5 + 3 unequal charges on the sphere S² with the logarithmic repulsion −ln r

8 classical particles lie on the unit sphere in ℝ³: 5 of kind A with charge q = 1 and 3 of kind B with charge q = 10. A pair at chord distance r has the energy qq′ times −ln r. Enclose the lowest total energy E₀.

Bounds are rounded outwards (lower ones down, upper ones up). Unless stated otherwise, gaps come from the printed bounds, and shares of the gap are rounded so that they add up.

With t = x·y = 1 − r²/2, two unit charges have f(t) = −½ ln(2 − 2t). The zonal polynomials of S² are P₁ = t, P₂ = (3t² − 1)/2, P₃ = (5t³ − 3t)/2, P₄ = (35t⁴ − 30t² + 3)/8, … By the addition theorem, Σ_ij z_i z_j P_k(t_ij) ≥ 0 for any weights z.

First take z = q. Then any h = Σ c_k P_k ≤ f with c₁, c₂, … ≥ 0 gives E₀ ≥ [1225c₀ − 305h(1)]/2, as Σq = 35 and Σq² = 305. That is the Delsarte–Yudin problem for M = 245/61 ≈ 4.016 equal particles. If their low multipoles vanished, a particle's partners would have Σ t^j = M⟨t^j⟩ − 1, with the uniform average ⟨t^j⟩, that is −1, 0.3388, −1, … The best h of degree m touches f at the nodes t of their Gauss or Radau rule, with weights w, and proves 152.5 Σ w f. The table uses the unrounded t and w.
m | t (w) | f(t) | lower bound
1 | −0.332 (3.02) | −0.4897 | −225.28
2 | −1 (0.02), −0.328 (3) | −0.6931, −0.4884 | −225.16

A single h touches f at the same t for all pairs, whatever their charges. Instead give pairs of the kinds a and b their own h_ab = c_ab + Σ G_k[a, b] P_k ≤ f. If the matrices G_k are positive semidefinite, each multipole term T_k = ½ Σ_ij q_i q_j G_k[a_i, a_j] P_k(t_ij) is nonnegative, and E is a constant plus Σ_pairs qq′(f − h_ab) + Σ T_k. A certificate of degree 3, checked in interval arithmetic, is
h_AA = −0.28633 + 0.6712 P₁ + 0.406 P₂ + 0.1439 P₃
h_AB = −0.29215 + 0.5061 P₁ + 0.1089 P₂ + 0.0038 P₃
h_BB = −0.35496 + 0.3817 P₁ + 0.0293 P₂ + 0.0002 P₃
The G_k pass an exact positivity test, with determinants 6.0×10⁻⁵, 3.7×10⁻⁵, 1.4×10⁻⁵. The constant is qq′c_ab for each pair, less ½q² Σ_k G_k[a, a] for each particle:
E₀ ≥ 10 × (−0.28633) + 150 × (−0.29215) + 300 × (−0.35496) − 2.5 × 1.2211 − 150 × 0.4112 = −217.90655.

Semidefinite programs give the best certificates. The middle columns are the dual optimum's nearest shell with at least 0.05 partners, as t (partners), and are uncertified.
degree | A around A | A around B | B around B | lower bound | seconds
1 | 0.204 (4) | −0.082 (5) | −0.472 (2) | −222.22 | 0.07
2 | 0.672 (1.79) | 0.054 (4.75) | −0.5 (2) | −218.39 | 0.1
3 | 0.745 (2.93) | 0.002 (4.51) | −0.468 (2) | −217.863 | 0.1
4 | 0.786 (2.81) | 0.037 (4.04) | −0.469 (2) | −217.497 | 0.2
7 | 0.818 (1.69) | 0.115 (3.81) | −0.493 (2) | −217.310 | 0.3
14 | 0.818 (1.69) | 0.115 (3.81) | −0.493 (2) | −217.310 | 0.6

The best of 800 numerical descents (point group Cs) has its nearest pairs in these ranges (up to four in a row).
pairs | t (partners) | energy of all such pairs
A around A | 0.88 (0.4), 0.8 (1.2), −0.78 (0.4), −0.88 (0.8) | −1.9336
A around B | 0.24 (0.33), 0.18 to 0.14 (2.67), −0.06 (0.67), −0.25 (0.33) | −50.6545
B around B | −0.49 to −0.51 (2) | −164.5602
So −217.310 ≤ E₀ ≤ −217.148. Relative to the correlation energy (the 128.3 saved over random positions), the gap is 6.2% with a single h of degree 2, and with matrices 4.0% at degree 1, 0.97% at 2, 0.56% at 3, 0.27% at 4, 0.13% at 7 and 0.13% at 14.

From unrounded values, the last gap comes from f − h on AB pairs (29%), T₅ (23%), T₆ (20%), f − h on AA pairs (11%) and other terms, each no larger (17% in all). In the degree-14 certificate, the top eigenvectors of G₁, G₂, …, times the charges, weight a B 7.2, 2.82, 0.06, −2.25, −0.7, 0.29 times as much as an A, against the charge ratio 10.